BN¹¹⁺ at a bond length of 0.6, lowest π state: a two-sided bound from Temple's inequality, and the terms that raise the lower bound

An electron moves around two fixed nuclei on the z axis: A, of charge 7, at z = −0.3, and B, of charge 5, at z = 0.3. Its distances are a from A and b from B. E is the lowest level with angular momentum 1 about the z axis. In atomic units, without the constant Coulomb energy between A and B,
  H = −∇²/2 + V, with V = −7/a − 5/b.
The task is to bound E from both sides, without a basis set. Proved bounds are rounded outwards at each step, starting from unrounded values. The window and the final percentages come from the printed energies, and a number after “at most” is rounded up.

The configurations are |a − b| ≤ 0.6 ≤ a + b. Let c = (a² + b² − 0.36)/(2ab), the cosine of the angle between the directions to A and B. The lowest state is unique and has no nodes beyond those that its symmetry forces, so it is χ times a function of a and b, where χ = x + iy. As ∇²χ = 0, ∇²(χf) = χΔf, where Δf = ∇²f + 2∇χ·∇f/χ. Then
  |∇a|² = 1, |∇b|² = 1, ∇a·∇b = c, Δa = 4/a, Δb = 4/b.

Let E₁ be the next level among states of this form, or the start of their continuum if there is none. On these states (H − E)(H − E₁) ≥ 0, as no level lies between. For a trial state with mean ⟨H⟩ < E₁ and variance σ² = ⟨H²⟩ − ⟨H⟩², that gives
  ⟨H⟩ − σ²/(E₁ − ⟨H⟩) ≤ E ≤ ⟨H⟩ (Temple's inequality).
E₁ may be replaced by a proved lower bound that is still above ⟨H⟩, but not by a variational estimate, which is too high. So first bound E₁ from below.

Give the nuclei shares κ₁ and κ₂ of the kinetic energy, with κ₁ + κ₂ = 1. The two parts are hydrogen-like, with levels −49/(2κ₁n²) and −25/(2κ₂n²) for n ≥ 2. At the best split, these add up to −(7/n₁ + 5/n₂)²/2. By Weyl's inequality, n₁ = n₂ = 2 bounds the lowest level, and n₁ = 3, n₂ = 2 the second. This proves E₁ ≥ −841/72 ≥ −11.69.

That argument ignores how much the two nuclei's lowest orbitals overlap. The Birman–Schwinger principle uses it. Let T = (k² − ∇²)/2. The eigenvalues of T⁻¹(1/a) are 1/(kn) for n ≥ 2, and the largest belongs to the Sturmian χ exp(−ka). So in the inner product ⟨f|T|g⟩,
  kT⁻¹(7/a + 5/b) ≤ 4 + (7Π₁ + 5Π₂)/6,
where Π₁ and Π₂ project on the two nuclei's Sturmians. Their overlap is O = (1 + w + w²/3) exp(−w), with w = 0.6k, so the second largest eigenvalue of 7Π₁ + 5Π₂ is Λ = 6 − √(1 + 35O²). At most one level lies below −k²/2 if 4 + Λ/6 ≤ k. Iterate, working from unrounded values and rounding k up:
  k | O | Λ | 4 + Λ/6
  4.84 | 0.3680 | 3.6042 | 4.6007
  4.61 | 0.3974 | 3.4452 | 4.5742
  4.58 | 0.4013 | 3.4238 | 4.5706
The condition holds at k = 4.58, which proves E₁ ≥ −10.49.

The better of these is E₁ ≥ −10.49. Now take ψ = χP exp(−S). For any function g,
  H(χg exp(−S)) = χ(Wg + ∇S·∇g − Δg/2) exp(−S), with W = V + ΔS/2 − |∇S|²/2.
The variance is the mean square of Hψ/ψ − ⟨H⟩, the deviation of the local energy. Each round shows how much of it lies in a few regions, but chooses its term by scanning a fixed list of 18 terms for P and 3 for S, with S limited to three terms in all. A constant in a denominator is tried at two values, and the better is used. Terms are ranked by the lower bound that they give. The best term, one of the next four, the one with the lowest ⟨H⟩ and a few drawn at random are shortlisted and optimized more thoroughly, and the best of them is kept. A large variational calculation, which is no part of the proof, is done first to set the regions and the constants, to measure gains and to judge when to stop.
The tables below are only computed. Those of the shortlists use unrounded values, and leave out near-ties with the best. For each state that is kept, P is optimized again after S is rounded, and ⟨H⟩ and σ² are enclosed by quadrature with rigorous error bounds.

Start with S = 3.2a + 1.5b and P = 1. The local energy is
  W = −0.6/a − 2/b − 6.245 − 4.8c,
so its mean and variance follow from those of its terms, which are shown rounded:
  term | mean | covariances with the terms so far
  1/a | 2.0002 | 1.143
  1/b | 1.60383 | 0.1253, 0.5123
  c | 0.53364 | −0.1903, −0.1618, 0.1087
Then ⟨H⟩ ≈ −13.2143 and σ² ≤ 1.07. Temple's correction is at most 1.07/2.72 ≤ 0.394, which proves −13.609 ≤ E ≤ −13.214.

Round 1. Of four regions, which may overlap, those with the most variance are:
  region | probability | share of σ² | mean deviation there
  a < 0.3 | 9% | 20% | within ±0.05
  b < 0.3 | 3% | 45% | −2.9
  c < 0 | 8% | 25% | 0.9
With S = αa + βb, some shortlisted terms for P have these values of ∇S·∇g − Δg/2:
  g = (a − b)²: −4(a − b)/a + 4(a − b)/b + 2(c − 1) + 2α(1 − c)(a − b) + 2β(a − b)(c − 1)
  g = 1/(0.3 + b)³: 6/(b(0.3 + b)⁴) − 3β/(0.3 + b)⁴ − 3αc/(0.3 + b)⁴ − 6/(0.3 + b)⁵
  g = b(a − b)²: −2a²/b + 10a + 4b²/a − 14b − 2ac + 4bc + 2αab − 2αb² + βa² − 4βab + 3βb² + αa²c − 4αabc + 3αb²c + 2βabc − 2βb²c
With all the parameters optimized again for each shortlisted term:
  term | its coefficient | ⟨H⟩ | σ² | lower bound
  (a − b)²/(a + b) in P | 0.42 | −13.24920 | 0.285 | −13.3524
  (a − b)² in P | 0.68 | −13.26242 | 0.0740 | −13.2891
  1/(0.3 + b)³ in P | 0.010 | −13.20079 | 0.902 | −13.533
  b(a − b)² in P | 0.93 | −13.25436 | 0.458 | −13.420
Keep (a − b)² in P. Rounded, S = 2.9a + 1.78b and P = 1 + 0.7(a − b)².
Then ⟨H⟩ ≈ −13.26203 and σ² ≤ 0.0757. Temple's correction is at most 0.0757/2.77 ≤ 0.0274, which proves −13.2895 ≤ E ≤ −13.2620.

Round 2. Of four regions, which may overlap, those with the most variance are:
  region | probability | share of σ² | mean deviation there
  b < 0.3 | 4% | 15% | 0.18
  a > 1 | 8% | 30% | 0.48
  c < 0 | 8% | 22% | 0.26
With S = αa + βb, some shortlisted terms for P have these values of ∇S·∇g − Δg/2:
  g = (a + b)³: −6(a + b)²/a − 6(a + b)²/b − 6(1 + c)(a + b) + 3α(1 + c)(a + b)² + 3β(1 + c)(a + b)²
  g = b: −2/b + β + αc
  g = a²: −5 + 2αa + 2βac
  g = (a + b)²: −4(a + b)/a − 4(a + b)/b − 2(1 + c) + 2α(1 + c)(a + b) + 2β(1 + c)(a + b)
With all the parameters optimized again for each shortlisted term:
  term | its coefficient | ⟨H⟩ | σ² | lower bound
  (a + b)³ in P | −0.0099 | −13.26668 | 0.0336 | −13.2788
  b in P | 0.61 | −13.26424 | 0.0538 | −13.2837
  a² in P | −0.14 | −13.26511 | 0.0348 | −13.2777
  (a − b)²/(a + b) in P | −0.11 | −13.26340 | 0.0644 | −13.2866
  (a + b)² in P | −0.041 | −13.26709 | 0.0237 | −13.2756
Keep (a + b)² in P. Rounded, S = 2.83a + 1.7b and P = 1 + 0.67(a − b)² − 0.04(a + b)².
Then ⟨H⟩ ≈ −13.267177 and σ² ≤ 0.0237. Temple's correction is at most 0.0237/2.77 ≤ 0.00856, which proves −13.27574 ≤ E ≤ −13.26717.

Round 3. Of four regions, which may overlap, those with the most variance are:
  region | probability | share of σ² | mean deviation there
  b < 0.3 | 4% | 34% | 0.10
  a > 1 | 7% | 18% | −0.01
  c < 0 | 8% | 33% | 0.19
With all the parameters optimized again for each shortlisted term:
  term | its coefficient | ⟨H⟩ | σ² | lower bound
  (a + b)³ in P | 0.014 | −13.26737 | 0.0171 | −13.2735
  a² in P | no gain (meaning under about 1% of what is left to gain)
  b(a − b)² in P | −0.14 | −13.26725 | 0.0191 | −13.2741
  b in P | 0.35 | −13.26755 | 0.0132 | −13.2723
Keep b in P. Rounded, S = 2.8a + 1.95b and P = 1 + 0.78(a − b)² − 0.07(a + b)² + 0.36b.
Then ⟨H⟩ ≈ −13.267410 and σ² ≤ 0.0138. Temple's correction is at most 0.0138/2.77 ≤ 0.00499, which proves −13.27240 ≤ E ≤ −13.26740.

Round 4. Of four regions, which may overlap, those with the most variance are:
  region | probability | share of σ² | mean deviation there
  a < 0.3 | 8% | 36% | 0.03
  a > 1 | 7% | 31% | −0.10
  c < 0 | 8% | 28% | 0.08
With S = αa + βb, some shortlisted terms for P have these values of ∇S·∇g − Δg/2:
  g = (a − b)⁶: −12(a − b)⁵/a + 12(a − b)⁵/b + 30(a − b)⁴(c − 1) + 6α(1 − c)(a − b)⁵ + 6β(a − b)⁵(c − 1)
With all the parameters optimized again for each shortlisted term:
  term | its coefficient | ⟨H⟩ | σ² | lower bound
  (a − b)⁶ in P | 0.34 | −13.267577 | 0.00983 | −13.27112
  a² in P | no gain
  (a − b)³ in S | 0.054 | −13.267489 | 0.0122 | −13.27188
  (a + b)³ in P | 0.018 | −13.267801 | 0.00739 | −13.27046
Keep (a + b)³ in P. Rounded, S = 2.74a + 1.9b and P = 1 + 0.77(a − b)² − 0.133(a + b)² + 0.38b + 0.018(a + b)³.
Then ⟨H⟩ ≈ −13.267809 and σ² ≤ 0.00753. Temple's correction is at most 0.00753/2.77 ≤ 0.00272, which proves −13.27053 ≤ E ≤ −13.26780.

Round 5. Of four regions, which may overlap, those with the most variance are:
  region | probability | share of σ² | mean deviation there
  a < 0.3 | 8% | 44% | 0.01
  b < 0.3 | 4% | 12% | within ±0.005
  c < 0 | 8% | 27% | 0.02
With S = αa + βb, some shortlisted terms for P have these values of ∇S·∇g − Δg/2:
  g = b²: −5 + 2βb + 2αbc
With all the parameters optimized again for each shortlisted term:
  term | its coefficient | ⟨H⟩ | σ² | lower bound
  a² in P | 0.027 | −13.267864 | 0.00702 | −13.27039
  (a − b)² in S | −0.27 | −13.267973 | 0.00178 | −13.26861
  (a − b)³ in S | 0.074 | −13.267920 | 0.00526 | −13.26981
  (a − b)⁴ in S | −0.13 | −13.267905 | 0.00264 | −13.26886
  b² in P | −0.027 | −13.267864 | 0.00702 | −13.27039
Keep (a − b)² in S. Rounded, S = 2.704a + 2b − 0.27(a − b)² and P = 1 + 0.465(a − b)² − 0.156(a + b)² + 0.52b + 0.0216(a + b)³.
Then ⟨H⟩ ≈ −13.2679677 and σ² ≤ 0.00181. Temple's correction is at most 0.00181/2.77 ≤ 6.54×10⁻⁴, which proves −13.268622 ≤ E ≤ −13.267967.

Round 6. Of four regions, which may overlap, those with the most variance are:
  region | probability | share of σ² | mean deviation there
  a < 0.3 | 8% | 34% | −0.017
  a > 1 | 7% | 38% | −0.039
  c < 0 | 8% | 22% | 0.011
With S = αa + βb + γ(a − b)², some shortlisted terms for P have these values of ∇S·∇g − Δg/2:
  g = a²: −5 + 2αa + 4γa(1 − c)(a − b) + 2βac
  g = 1/(0.3 + a): 2/(a(0.3 + a)²) − α/(0.3 + a)² + 2γ(a − b)(c − 1)/(0.3 + a)² − βc/(0.3 + a)² − 1/(0.3 + a)³
With all the parameters optimized again for each shortlisted term:
  term | its coefficient | ⟨H⟩ | σ² | lower bound
  (a − b)²/(a + b) in P | −0.033 | −13.2679828 | 0.00140 | −13.268487
  a(a − b)² in P | 0.031 | −13.2679760 | 0.00168 | −13.268581
  a² in P | −0.020 | −13.2679648 | 0.00175 | −13.268596
  1/(0.3 + a) in P | −0.021 | −13.2680349 | 4.57×10⁻⁴ | −13.268199
Keep 1/(0.3 + a) in P. Rounded, S = 2.78a + 2.09b − 0.32(a − b)² and P = 1 + 0.43(a − b)² − 0.1245(a + b)² + 0.592b + 0.0155(a + b)³ − 0.02/(0.3 + a).
Then ⟨H⟩ ≈ −13.2680343 and σ² ≤ 4.63×10⁻⁴. Temple's correction is at most 4.63×10⁻⁴/2.77 ≤ 1.68×10⁻⁴, which proves −13.268203 ≤ E ≤ −13.268034.
In one more round, the best term closes less than a fifth of the gap from the last table's best bound to the large calculation's E, so stop here.

The window is 1.7×10⁻⁴ wide, at most 1.3×10⁻⁵ of the binding energy below the continuum for this symmetry at 0. The large variational calculation gives E ≈ −13.268055 and E₁ ≤ −8.22 (computed). So 88% of the window lies below E, and a better bound on E₁ could cut Temple's correction by at most 45%.